Two unequal rooms joined by one door

The hard box 0 < x < 16, 0 < y < 7 has a thin hard wall at x = 9, open for 0 < y < 5. Bound the lowest levels of the continuum −∇².

Bounds, including those on the lowest level's shift, are rounded outwards (lower ones down, upper ones up). Gaps, percentages and the shift come from the printed numbers.

Without the wall, the first levels are 305π²/12544 = 0.2400 and 113π²/3136 = 0.3556. With the door shut, the first is 130π²/3969 = 0.323267. At energy E, the mode sin qy with q = mπ/7 has κ = √(q² − E), and with unit value at the wall and zero at both ends, its slope drops there by D = κ(coth 9κ + coth 7κ).

Weinstein's method lowers the levels by relaxing ψ = 0 on the wall to the single condition ∫gψ dy = 0. Take g = 6 on (5, 5.25) and 1 on (5.25, 7), so that G = ∫g sin qy dy = [6 cos(5q) − 5 cos(21q/4) − cos(7q)]/q. At E = 0.272:

m | κ | D | G | G²/D ≤
1 | 0.26567i | −0.3638 | 1.7705 | −8.616
2 | 0.7305 | 1.461 | −2.6015 | 4.633
3 | 1.2413 | 2.483 | 2.132 | 1.831
4 | 1.718 | 3.436 | −0.783 | 0.179
5 | 2.1825 | 4.365 | −0.535 | 0.066
6 | 2.642 | 5.284 | 1.018 | 0.197
7 | 3.098 | 6.196 | −0.466 | 0.036
8 | 3.5523 | 7.105 | −0.629 | 0.056
9 | 4.0054 | 8.011 | 1.453 | 0.264
10 | 4.4576 | 8.915 | −1.427 | 0.229

The later terms add at most 0.791, for a total of at most −0.334. A negative total means that the constraint removes the one level below E, so λ₁ ≥ 0.272. From above, let ψ solve −∇²ψ = Eψ in each room. Across the door it is piecewise linear, with 0 at the ends and 3 at 2.5 and 2 at 4.5. Its transform is F = [17/10 sin(5q/2) + 7/2 sin(9q/2) − 4 sin(5q)]/q². At E = 0.278:

m | κ | D | F | F²D ≤
1 | 0.27673i | −0.4694 | 7.734 | −28.07
2 | 0.7264 | 1.453 | 3.094 | 13.91
3 | 1.239 | 2.478 | −1.5957 | 6.31
4 | 1.716 | 3.432 | 0.006 | 0.01
5 | 2.181 | 4.362 | 0.131 | 0.08
6 | 2.6407 | 5.281 | −0.539 | 1.54
7 | 3.097 | 6.194 | 0.5269 | 1.72
8 | 3.5515 | 7.103 | 0.182 | 0.24
9 | 4.0046 | 8.009 | −0.438 | 1.54
10 | 4.457 | 8.914 | 0.173 | 0.27

The later terms add at most 2.08, for a total of at most −0.37. This has the sign of ∫|∇ψ|² − Eψ², so λ₁ ≤ 0.278. With several functions of each kind the sums become matrices, whose negative eigenvalues count the levels. The first row below starts afresh, with a constant g on each piece of wall and a single hat function in each door, and later rows subdivide these, most finely near the wall's tips.

functions g, ψ | λ₁ | λ₂ | λ₃ | λ₄ | λ₁'s gap/shift | time
1, 1 | 0.266 to 0.288 | 0.3604 to 0.3670 | 0.566 to 0.586 | 0.8216 to 0.8284 | 45% | 70 ms
4, 3 | 0.2735 to 0.2771 | 0.3623 to 0.3635 | 0.5724 to 0.5766 | 0.8229 to 0.8274 | 7.4% | 80 ms
7, 7 | 0.27423 to 0.27489 | 0.3625 to 0.3628 | 0.5729 to 0.5738 | 0.8230 to 0.8237 | 1.4% | 0.1 s
14, 15 | 0.274433 to 0.274509 | 0.3626 to 0.3627 | 0.5731 to 0.5733 | 0.8231 to 0.8232 | 0.16% | 0.1 s

The shift of λ₁ from the shut room is 0.04875 to 0.04884, and the table divides by the first. That is 59% of what removing the wall would give, with 71% of it open.